A lower bound worked in full for cyclic CH₂S₂ with C–S at 2.3 Å, (4e, 4o)

The model geometry is C2v, with these bond lengths in Å: each C–S 1.79; S1–S2 2.10; each C–H 1.09. Angle: H1–C–S1 116°. Dihedral: H1–C–S1–S2 about 111°. From there C–S1 and C–S2 are set to 2.3 Å, with the other exactly given coordinates fixed. H is the Coulomb Hamiltonian of 4 electrons in the 4 natural orbitals of a ¹A₁ CASSCF/def2-SVP solution, with 18 inner orbitals (8 a₁, 2 a₂, 3 b₁, 5 b₂) kept full.

Orbitals (C2v labels; main atomic weights):
1 (a₁): σ(C–S); S 3p 58%, C 2p 31%
2 (b₂): σ(C–S); S 3p 52%, C 2p 48%
3 (b₂): σ*(C–S); C 2p 51%, S 3p 48%
4 (a₁): σ*(C–S); S 3p 41%, C 2p 40%

With E_pq = Σ_σ a†_pσ a_qσ, and leaving out the constant energy of the nuclei and inner orbitals, H = Σ h_pq E_pq + ½ Σ (pq|rs)(E_pq E_rs − δ_qr E_ps). The integrals below, rounded to whole millihartrees (mEh), define this finite model, whose lower bounds say nothing about the continuum. Those not related to them by permutation symmetry are zero.
h₁₁ = −1534, h₂₂ = −1330, h₃₃ = −1177, h₄₄ = −1264, h₁₄ = −163, h₂₃ = 119
(11|11) = 388, (22|22) = 343, (33|33) = 385, (44|44) = 433, (11|22) = 343, (11|33) = 351, (11|44) = 397, (22|33) = 357, (22|44) = 358, (33|44) = 379
(12|12) = 62, (13|13) = 36, (14|14) = 120, (23|23) = 121, (24|24) = 38, (34|34) = 59
(11|14) = 56, (11|23) = −25, (12|13) = 24, (12|24) = −18, (12|34) = −57, (13|24) = −37, (13|34) = −21, (14|22) = 48, (14|23) = −101, (14|33) = 62, (14|44) = 92, (22|23) = −50, (23|33) = −71, (23|44) = −57, (24|34) = 16

Enclose its lowest singlet energy E by a trial state and a certificate short enough to check.

Energy bounds are rounded outwards (lower ones down, upper ones up), and floors on eigenvalues and the certificate's constant are rounded down. Gaps come from the printed energies.

The determinant Φ with occupations |2200⟩ has E₀ = 2h₁₁ + 2h₂₂ + (11|11) + (22|22) + 4(11|22) − 2(12|12) = −3749. These orthogonal functions have its spin:
E₃₂E₄₁Φ, with squared norm 4 and coupling to Φ −2(13|24) + 4(14|23) = −330
E₃₂²Φ/2, with coupling to Φ (23|23) = 121, lies −2h₂₂ + 2h₃₃ − (22|22) + (33|33) − 4(11|22) + 4(11|33) + 2(12|12) − 2(13|13) = 432 above it
E₄₁²Φ/2, with coupling to Φ (14|14) = 120
E₃₁²E₄₂²Φ/4, with coupling to Φ 0
E₄₂²Φ/2, with coupling to Φ (24|24) = 38
On Φ and these, H − E₀ has the lower triangle [0; −330, 3090; 121, −290, 432; 120, −290, 0, 693; 0, −330, 120, 121, 1083; 38, 188, 59, 62, 36, 322]. The coefficients 1, 0.08, −0.2, −0.13, 0.06, −0.09 give E ≤ −3749 − 76.1101/1.0942 ≤ −3818.55. Full CI, which is numerically exact, gives E ≤ −3836.575, so the correlation energy E₀ − E is 87.575 mEh.

On 4 electrons, H is a sum over pairs of K = (h + h′)/3 + v, where h and h′ act on the pair's two electrons and v is their repulsion. A singlet has on average 3 singlet and 3 triplet pairs. Each costs at least K's lowest eigenvalue for its spin (the D condition). The normalized pair 11 has 2×(−1534)/3 + 388 = −634.7, and 12 has (−1534 − 1330)/3 + 343 ± 62. Here are K's blocks, as rounded lower triangles, each with a floor on its eigenvalues that was proved by exact elimination.
Singlet 11, 14, 22, 23, 33, 44: [−634.7; 2.4, −415.7; 62.0, −25.5, −543.7; 33.9, −94.0, −14.6, −357.7; 36.0, −29.7, 121.0, −44.3, −399.7; 120.0, 53.3, 38.0, 22.6, 59.0, −409.7] ≥ −702.5
Singlet 12, 13, 24, 34: [−549.7; 38.7, −516.7; −24.3, −158.0, −468.7; −138.0, −13.3, −1.3, −375.7] ≥ −655.1
Triplet 12, 13, 24, 34: [−673.7; −9.3, −588.7; −11.7, 44.0, −544.7; 64.0, −28.7, −33.3, −493.7] ≥ −694.2
Triplet 14, 23: [−655.7; −20.0, −599.7] ≥ −662.2
So E ≥ −3×702.5 − 3×694.2 = −4190.1, a gap of 404% of the correlation energy.

Holes give the Q condition. The full shell has the Fock elements F₁₁ = −1534 + 388 + 2×343 − 62 + 2×351 − 36 + 2×397 − 120 = 818, F₂₂ = −1330 + 343 + 2×343 − 62 + 2×357 − 121 + 2×358 − 38 = 908, F₃₃ = −1177 + 385 + 2×351 − 36 + 2×357 − 121 + 2×379 − 59 = 1166, F₄₄ = −1264 + 433 + 2×397 − 120 + 2×358 − 38 + 2×379 − 59 = 1220, F₁₄ = 244 and F₂₃ = −206, and the energy tr(h + F) = −1193. Its 4 holes have −F for h and the same repulsion, and form 3 singlet and 3 triplet pairs.
Singlet 11, 14, 22, 23, 33, 44: [−157.3; −35.8, −162.3; 62.0, −25.5, −262.3; 33.9, −94.0, 26.4, −213.3; 36.0, −29.7, 121.0, −3.3, −392.3; 120.0, 15.1, 38.0, 22.6, 59.0, −380.3] ≥ −488.0
Singlet 12, 13, 24, 34: [−170.3; 67.7, −274.3; −51.3, −158.0, −313.3; −138.0, −40.3, 27.7, −357.3] ≥ −453.5
Triplet 12, 13, 24, 34: [−294.3; 19.7, −346.3; 15.3, 44.0, −389.3; 64.0, −1.7, −4.3, −475.3] ≥ −496.6
Triplet 14, 23: [−402.3; −20.0, −455.3] ≥ −462.1
So E ≥ −1193 − 3×488.0 − 3×496.6 = −4146.8, a gap of 354%.

Subtracting squares first does better. Let γ_pq = ⟨E_pq⟩ and Γ_pq,rs = Σ_στ ⟨a†_pσ a†_qτ a_sτ a_rσ⟩ = Γ_qp,sr = Γ_rs,pq in a real state, so that ⟨H⟩ = Σ h_pq γ_pq + ½ Σ (pr|qs) Γ_pq,rs. ‖B‖² is ⟨B†B⟩ summed over any spin components, P†_pq = a†_p↑a†_q↓ + a†_q↑a†_p↓ (one term if p = q), T†_pq creates a normalized triplet pair, and σ_pq = a†_p σ a_q with Pauli's matrices.
s₁ = ‖E₁₄ − 0.61E₂₃ − 0.34E₃₂ + 0.28E₄₁‖² = 0.0784γ₁₁ + 0.1156γ₂₂ + 0.3721γ₃₃ + γ₄₄ + 1.0784Γ₁₄,₄₁ + 0.4877Γ₂₃,₃₂ + 0.56Γ₁₁,₄₄ − 1.0216Γ₁₂,₄₃ − 1.4104Γ₁₃,₄₂ + 0.4148Γ₂₂,₃₃
s₂ = ‖P†₁₂ + 0.93P†₁₃ − 0.58P†₂₄ − 0.25P†₃₄‖² = 4.5276 − 1.8649γ₁₁ − 1.3364γ₂₂ − 0.9274γ₃₃ − 0.3989γ₄₄ + 1.625γ₁₄ − 2.15γ₂₃ + Γ₁₂,₁₂ + Γ₁₂,₂₁ + 0.8649Γ₁₃,₁₃ + 0.8649Γ₁₃,₃₁ + 0.3364Γ₂₄,₂₄ + 0.3364Γ₂₄,₄₂ + 0.0625Γ₃₄,₃₄ + 0.0625Γ₃₄,₄₃ + 1.86Γ₁₂,₁₃ − 1.16Γ₁₂,₂₄ + 1.86Γ₁₂,₃₁ − 0.5Γ₁₂,₃₄ − 1.16Γ₁₂,₄₂ − 0.5Γ₁₂,₄₃ − 1.0788Γ₁₃,₂₄ − 0.465Γ₁₃,₃₄ − 1.0788Γ₁₃,₄₂ − 0.465Γ₁₃,₄₃ + 0.29Γ₂₄,₃₄ + 0.29Γ₂₄,₄₃
s₃ = ‖E₁₂ − 0.82E₄₃ − 0.4E₂₄ − 0.26E₃₄‖² = γ₂₂ + 0.6724γ₃₃ + 0.2276γ₄₄ + Γ₁₂,₂₁ + 0.16Γ₂₄,₄₂ + 0.74Γ₃₄,₄₃ − 1.64Γ₁₃,₂₄ − 0.8Γ₁₄,₂₂ − 0.52Γ₁₄,₂₃ + 0.656Γ₂₃,₄₄ + 0.208Γ₂₄,₄₃ + 0.4264Γ₃₃,₄₄
s₄ = ‖P†₁₁ + 0.67P†₂₂ + 0.22P†₄₄ + 0.21P†₃₃‖² = 1.5414 − γ₁₁ − 0.4489γ₂₂ − 0.0441γ₃₃ − 0.0484γ₄₄ + 0.5Γ₁₁,₁₁ + 0.22445Γ₂₂,₂₂ + 0.02205Γ₃₃,₃₃ + 0.0242Γ₄₄,₄₄ + 0.67Γ₁₁,₂₂ + 0.21Γ₁₁,₃₃ + 0.22Γ₁₁,₄₄ + 0.1407Γ₂₂,₃₃ + 0.1474Γ₂₂,₄₄ + 0.0462Γ₃₃,₄₄
s₅ = ‖T†₁₄ − 0.43T†₂₃‖² = 3.5547 − 1.5γ₁₁ − 0.27735γ₂₂ − 0.27735γ₃₃ − 1.5γ₄₄ + 0.5Γ₁₄,₁₄ − 0.5Γ₁₄,₄₁ + 0.09245Γ₂₃,₂₃ − 0.09245Γ₂₃,₃₂ − 0.43Γ₁₄,₂₃ + 0.43Γ₁₄,₃₂
s₆ = ‖E₁₃ − 0.85E₃₄ + 0.79E₂₁ − 0.45E₄₃‖² = 0.6241γ₁₁ + 1.2025γ₃₃ + 0.7225γ₄₄ + 0.6241Γ₁₂,₂₁ + Γ₁₃,₃₁ + 0.925Γ₃₄,₄₃ + 1.58Γ₁₁,₂₃ − 1.343Γ₁₃,₂₄ − 0.9Γ₁₃,₃₄ − 0.711Γ₁₄,₂₃ − 1.7Γ₁₄,₃₃ + 0.765Γ₃₃,₄₄
s₇ = ‖E₂₄ − 0.72E₁₃ + 0.16E₄₂ − 0.16E₃₁‖² = 0.0256γ₁₁ + 0.0256γ₂₂ + 0.5184γ₃₃ + γ₄₄ + 0.544Γ₁₃,₃₁ + 1.0256Γ₂₄,₄₂ + 0.2304Γ₁₁,₃₃ − 0.5504Γ₁₂,₃₄ − 1.4912Γ₁₄,₃₂ + 0.32Γ₂₂,₄₄
s₈ = ‖P†₁₄ − 0.68P†₂₃ − 0.66P†₁₁‖² = 3.3604 − 1.4356γ₁₁ − 0.4624γ₂₂ − 0.4624γ₃₃ − γ₄₄ + 1.32γ₁₄ + 0.2178Γ₁₁,₁₁ + Γ₁₄,₁₄ + Γ₁₄,₄₁ + 0.4624Γ₂₃,₂₃ + 0.4624Γ₂₃,₃₂ − 1.32Γ₁₁,₁₄ + 0.8976Γ₁₁,₂₃ − 1.36Γ₁₄,₂₃ − 1.36Γ₁₄,₃₂
s₉ = ‖E₂₃ − 0.44E₄₄ + 0.24E₃₂ − 0.19E₄₁‖² = 0.0361γ₁₁ + 0.0576γ₂₂ + γ₃₃ + 0.1936γ₄₄ + 0.1672γ₁₄ + 0.0361Γ₁₄,₄₁ + 1.0576Γ₂₃,₃₂ + 0.1936Γ₄₄,₄₄ − 0.38Γ₁₂,₄₃ − 0.0912Γ₁₃,₄₂ + 0.1672Γ₁₄,₄₄ + 0.48Γ₂₂,₃₃ − 1.0912Γ₂₄,₃₄
s₁₀ = ‖σ₁₄ − 0.87σ₂₃ + 0.35σ₃₂ − 0.29σ₄₁‖² = 0.2523γ₁₁ + 0.3675γ₂₂ + 2.2707γ₃₃ + 3γ₄₄ − 2.1682Γ₁₄,₁₄ − 1.0841Γ₁₄,₄₁ − 1.7588Γ₂₃,₂₃ − 0.8794Γ₂₃,₃₂ + 1.74Γ₁₁,₄₄ − 2.4092Γ₁₂,₃₄ − 1.2046Γ₁₂,₄₃ + 3.886Γ₁₃,₂₄ + 1.943Γ₁₃,₄₂ + 1.827Γ₂₂,₃₃

In ⟨H⟩ − 139.1s₁ − 25s₂ − 41s₃ − 88.3s₄ − 83.3s₅ − 19s₆ − 44s₇ − 17.5s₈ − 47s₉ − 6s₁₀, these coefficients change:
constant: −4.5276×25 − 1.5414×88.3 − 3.5547×83.3 − 3.3604×17.5 ≥ −604.21
γ₁₁: −1534 − 0.0784×139.1 + 1.8649×25 + 88.3 + 1.5×83.3 − 0.6241×19 − 0.0256×44 + 1.4356×17.5 − 0.0361×47 − 0.2523×6 ≈ −1276.1
γ₂₂: −1330 − 0.1156×139.1 + 1.3364×25 − 41 + 0.4489×88.3 + 0.27735×83.3 − 0.0256×44 + 0.4624×17.5 − 0.0576×47 − 0.3675×6 ≈ −1288.88
γ₃₃: −1177 − 0.3721×139.1 + 0.9274×25 − 0.6724×41 + 0.0441×88.3 + 0.27735×83.3 − 1.2025×19 − 0.5184×44 + 0.4624×17.5 − 47 − 2.2707×6 ≈ −1304.33
γ₄₄: −1264 − 139.1 + 0.3989×25 − 0.2276×41 + 0.0484×88.3 + 1.5×83.3 − 0.7225×19 − 44 + 17.5 − 0.1936×47 − 3×6 ≈ −1340.56
γ₁₄: −326 − 1.625×25 − 1.32×17.5 − 0.1672×47 ≈ −397.58
γ₂₃: 238 + 2.15×25 = 291.75
Γ₁₁,₁₁: 194 − 0.5×88.3 − 0.2178×17.5 ≈ 146.04
Γ₁₂,₁₂: 343 − 25 = 318
Γ₁₂,₂₁: 62 − 25 − 41 − 0.6241×19 ≈ −15.86
Γ₁₃,₁₃: 351 − 0.8649×25 ≈ 329.38
Γ₁₃,₃₁: 36 − 0.8649×25 − 19 − 0.544×44 ≈ −28.56
Γ₁₄,₁₄: 397 − 0.5×83.3 − 17.5 + 2.1682×6 ≈ 350.86
Γ₁₄,₄₁: 120 − 1.0784×139.1 + 0.5×83.3 − 17.5 − 0.0361×47 + 1.0841×6 ≈ −1.05
Γ₂₂,₂₂: 171.5 − 0.22445×88.3 ≈ 151.68
Γ₂₃,₂₃: 357 − 0.09245×83.3 − 0.4624×17.5 + 1.7588×6 ≈ 351.76
Γ₂₃,₃₂: 121 − 0.4877×139.1 + 0.09245×83.3 − 0.4624×17.5 − 1.0576×47 + 0.8794×6 ≈ 8.34
Γ₂₄,₂₄: 358 − 0.3364×25 = 349.59
Γ₂₄,₄₂: 38 − 0.3364×25 − 0.16×41 − 1.0256×44 ≈ −22.1
Γ₃₃,₃₃: 192.5 − 0.02205×88.3 ≈ 190.55
Γ₃₄,₃₄: 379 − 0.0625×25 ≈ 377.44
Γ₃₄,₄₃: 59 − 0.0625×25 − 0.74×41 − 0.925×19 ≈ 9.52
Γ₄₄,₄₄: 216.5 − 0.0242×88.3 − 0.1936×47 ≈ 205.26
Γ₁₁,₁₄: 112 + 1.32×17.5 = 135.1
Γ₁₁,₂₂: 62 − 0.67×88.3 ≈ 2.84
Γ₁₁,₂₃: 48 − 1.58×19 − 0.8976×17.5 ≈ 2.27
Γ₁₁,₃₃: 36 − 0.21×88.3 − 0.2304×44 ≈ 7.32
Γ₁₁,₄₄: 120 − 0.56×139.1 − 0.22×88.3 − 1.74×6 ≈ 12.24
Γ₁₂,₁₃: −50 − 1.86×25 = −96.5
Γ₁₂,₂₄: −36 + 1.16×25 = −7
Γ₁₂,₃₁: 48 − 1.86×25 = 1.5
Γ₁₂,₃₄: −74 + 0.5×25 + 0.5504×44 + 2.4092×6 ≈ −22.83
Γ₁₂,₄₂: 96 + 1.16×25 = 125
Γ₁₂,₄₃: −202 + 1.0216×139.1 + 0.5×25 + 0.38×47 + 1.2046×6 ≈ −22.31
Γ₁₃,₂₄: −114 + 1.0788×25 + 1.64×41 + 1.343×19 − 3.886×6 ≈ −17.59
Γ₁₃,₃₄: −42 + 0.465×25 + 0.9×19 ≈ −13.28
Γ₁₃,₄₂: −202 + 1.4104×139.1 + 1.0788×25 + 0.0912×47 − 1.943×6 ≈ 13.79
Γ₁₃,₄₃: 124 + 0.465×25 ≈ 135.63
Γ₁₄,₂₂: −36 + 0.8×41 = −3.2
Γ₁₄,₂₃: −114 + 0.52×41 + 0.43×83.3 + 0.711×19 + 1.36×17.5 ≈ −19.55
Γ₁₄,₃₂: −74 − 0.43×83.3 + 1.4912×44 + 1.36×17.5 ≈ −20.41
Γ₁₄,₃₃: −42 + 1.7×19 = −9.7
Γ₁₄,₄₄: 184 − 0.1672×47 ≈ 176.14
Γ₂₂,₃₃: 121 − 0.4148×139.1 − 0.1407×88.3 − 0.48×47 − 1.827×6 ≈ 17.36
Γ₂₂,₄₄: 38 − 0.1474×88.3 − 0.32×44 ≈ 10.9
Γ₂₃,₄₄: 32 − 0.656×41 ≈ 5.1
Γ₂₄,₃₄: −114 − 0.29×25 + 1.0912×47 ≈ −69.96
Γ₂₄,₄₃: 32 − 0.29×25 − 0.208×41 ≈ 16.22
Γ₃₃,₄₄: 59 − 0.4264×41 − 0.0462×88.3 − 0.765×19 ≈ 22.9
Sharing each, unrounded, among its equal moments gives new integrals, and a new K.
Singlet 11, 14, 22, 23, 33, 44: [−558.66; 1.82, −522.41; 2.84, −2.26, −555.89; 1.61, −19.98, −1.94, −504.30; 7.32, −6.86, 17.36, −31.64, −488.45; 12.24, 30.84, 10.90, 3.61, 22.90, −483.18] ≥ −561.02
Singlet 12, 13, 24, 34: [−552.85; 1.13, −559.33; −7.26, −1.90, −548.99; −22.57, −5.09, 21.75, −494.67] ≥ −560.87
Triplet 12, 13, 24, 34: [−521.14; −0.38, −502.21; 0.26, −15.69, −504.79; −0.26, −8.19, 5.53, −513.72] ≥ −521.21
Triplet 14, 23: [−520.32; 0.43, −520.98] ≥ −521.20
So E ≥ −604.21 − 3×561.02 − 3×521.21 = −3850.90, a gap of 16%, and with the short trial state −3850.90 ≤ E ≤ −3818.55.

What each square buys, with the weights optimized afresh each time:
square | E ≥ with those up to it | E ≥ with all but it
s₁ | −4111 | −4043
s₂ | −3998.0 | −3911.9
s₃ | −3970.7 | −3889.2
s₄ | −3921.8 | −3953.8
s₅ | −3877.4 | −3899.4
s₆ | −3873.8 | −3872.7
s₇ | −3869.6 | −3872.8
s₈ | −3867.7 | −3858.5
s₉ | −3863.0 | −3867.7
s₁₀ | −3850.2 | −3863.0

A semidefinite program over all squares of aa, a†a† and a†a (DQG) certifies −3840.42 (a gap of 4.4%, in 0.07 s). Adding T1 and T2′, the sums of two squares of cubic operators whose three-electron terms cancel, gives −3836.918 (a gap of 0.39%, in 0.2 s).